Effective mass along ∇z from the ground state's density, in a hexagonal lattice with space group P3̄1c

In the infinite continuum, H = −∇² + (∇²√ρ)/√ρ has ground state √ρ, where

ρ = 1 − 0.4 C₁ − 0.1 C₂
C₁ = [sin x − sin y − sin(x − y)] sin z
C₂ = cos(2x − y + 2z) + cos(x − 2y − 2z) + cos(x + y − 2z)

The coordinates are the phases of the reciprocal basis vectors, in which ∇² = ∂x² + ∂x∂y + ∂y² + 0.25∂z². For small k along ∇z the lowest band is φ|k|². Bound φ = m/m*, which is also a mean-field condensate's superfluid fraction at this density.

Bounds are rounded outwards (lower ones down, upper ones up). Percentages come from the printed numbers.

For periodic u, the state √ρ exp(iκ(z + u)) has energy κ²J, where J = ⟨ρ|∇(z + u)|²⟩ is a mean over the cell. The best u is exact to order κ², so φ = min J/0.25. Subdividing the cell proves 0.24 ≤ ρ ≤ 2.34, so φ ≥ 0.24. By Cauchy–Schwarz, any conserved current also gives a lower bound. A uniform one gives φ ≥ 1/⟨1/ρ⟩ ≥ 0.83, and straight streamlines (Leggett) the mean of each line's harmonic mean, φ ≥ 0.86. At fixed z, ρ averages to 1, so no u(z) improves on φ ≤ 1.

Any u has a residual r = ∇·ρ∇(z + u), and correcting it would lower J by exactly ⟨r (−∇·ρ∇)⁻¹ r⟩. Replacing ρ there by its extremes puts the minimum between J − R/0.24 and J − R/2.34, where R = ⟨r (−∇²)⁻¹ r⟩. These 13 waves are needed, with −∇²f = tf:

wave | t | mean square
f₁ = [sin x − sin y − sin(x − y)] cos z | 1.25 | 3/4
f₂ = sin(2x − y + 2z) − sin(x − 2y − 2z) − sin(x + y − 2z) | 4 | 3/2
f₃ = sin 2z | 1 | 1/2
f₄ = [cos x + cos y + cos(x − y)] sin 2z | 2 | 3/4
f₅ = [sin x − sin y − sin(x − y)] cos 3z | 3.25 | 3/4
f₆ = sin(2x − y − 2z) − sin(x − 2y + 2z) − sin(x + y + 2z) | 4 | 3/2
f₇ = [sin 2x − sin 2y − sin(2x − 2y)] cos z | 4.25 | 3/4
f₈ = [cos 2x + cos 2y + cos(2x − 2y)] sin 2z | 5 | 3/4
f₉ = [sin 2x − sin 2y − sin(2x − 2y)] cos 3z | 6.25 | 3/4
f₁₀ = sin(2x − y − 4z) − sin(x − 2y + 4z) − sin(x + y + 4z) | 7 | 3/2
f₁₁ = sin(3x − 2y + z) − sin(3x − y + z) + sin(2x − 3y − z) − sin(2x + y − z) − sin(x − 3y − z) + sin(x + 2y − z) | 7.25 | 3
f₁₂ = sin(3x − 2y + 3z) − sin(3x − y + 3z) + sin(2x − 3y − 3z) − sin(2x + y − 3z) − sin(x − 3y − 3z) + sin(x + 2y − 3z) | 9.25 | 3
f₁₃ = sin(4x − 2y + 4z) − sin(2x − 4y − 4z) − sin(2x + 2y − 4z) | 16 | 3/2

∇z·∇C₁ = 0.25 f₁ and ∇z·∇C₂ = −0.5 f₂. So u = 0 has r = −0.1 f₁ + 0.05 f₂ and R = 0.1²×(3/4)/1.25 + 0.05²×(3/2)/4 ≈ 0.006938, giving 0.884 ≤ φ ≤ 0.989. Next vary u in f₁ and f₂.

−∇·(C₁∇f₁) = (1/2) f₂ + (3/8) f₃ − (1/2) f₄ − (1/2) f₆ − (5/8) f₈
−∇·(C₂∇f₁) = −(3/8) f₁ + (1/8) f₅ − (3/8) f₇ − (7/8) f₉ − (9/16) f₁₁ − (13/16) f₁₂
−∇·(C₁∇f₂) = f₁ − (3/2) f₅ − (7/4) f₇ + (9/4) f₉ − (5/4) f₁₁ + (3/2) f₁₂
−∇·(C₂∇f₂) = −(7/2) f₁₀ + 4 f₁₃

With coefficients c₁ and c₂, J = 0.25 + 0.15 c₁ − 0.15 c₂ + 0.965625 c₁² − 0.6 c₁c₂ + 6 c₂². Near its minimum, u = −0.075 f₁ + 0.009 f₂ has J ≈ 0.24372 and
r = 0.0001625 f₁ − 0.001 f₂ − 0.01125 f₃ + 0.015 f₄ − 0.0063375 f₅ + 0.015 f₆ − 0.0034875 f₇ + 0.01875 f₈ + 0.0146625 f₉ − 0.00315 f₁₀ − 0.00028125 f₁₁ + 0.01149375 f₁₂ + 0.0036 f₁₃.
Then R ≈ 0.000369 (its largest parts being 23% from f₆, 23% from f₄ and 17% from f₃), so 0.9687 ≤ φ ≤ 0.9743. The best u has the symmetry of ∇z·∇ρ, and all such waves up to a cutoff give:

symmetrized waves in u | J/0.25 ≤ | φ ≥ | φ ≤ | width/(1 − φ) | time
8 with t ≤ 4 | 0.9740 | 0.9719 | 0.9738 | 7.1% | 0.7 ms
18 with t ≤ 7.25 | 0.97361 | 0.97285 | 0.97353 | 2.6% | 0.6 ms
44 with t ≤ 13.25 | 0.973404 | 0.973356 | 0.973399 | 0.16% | 5 ms
101 with t ≤ 25 | 0.9733905 | 0.9733879 | 0.9733902 | 0.0086% | 2 ms
228 with t ≤ 43 | 0.97338967 | 0.97338957 | 0.97338966 | 0.00034% | 14 ms

So 1.02733780 ≤ m*/m ≤ 1.02733791. Second order in ρ − 1 gives 1 − 0.006938/0.25, which is provably too low, by about 4.3% of 1 − φ. Along ∇x, φ lies in [0.9452, 0.9453], so that direction is heavier.

Changing the modulation gives:

ρ | second order | certified φ
1 − 0.2 C₁ − 0.05 C₂ | 0.9931 | [0.9933, 0.9934]
1 + 0.2 C₁ + 0.05 C₂ | 0.9931 | [0.9924, 0.9925]
1 − 0.1 C₂ | 0.9963 | [0.9962, 0.9963]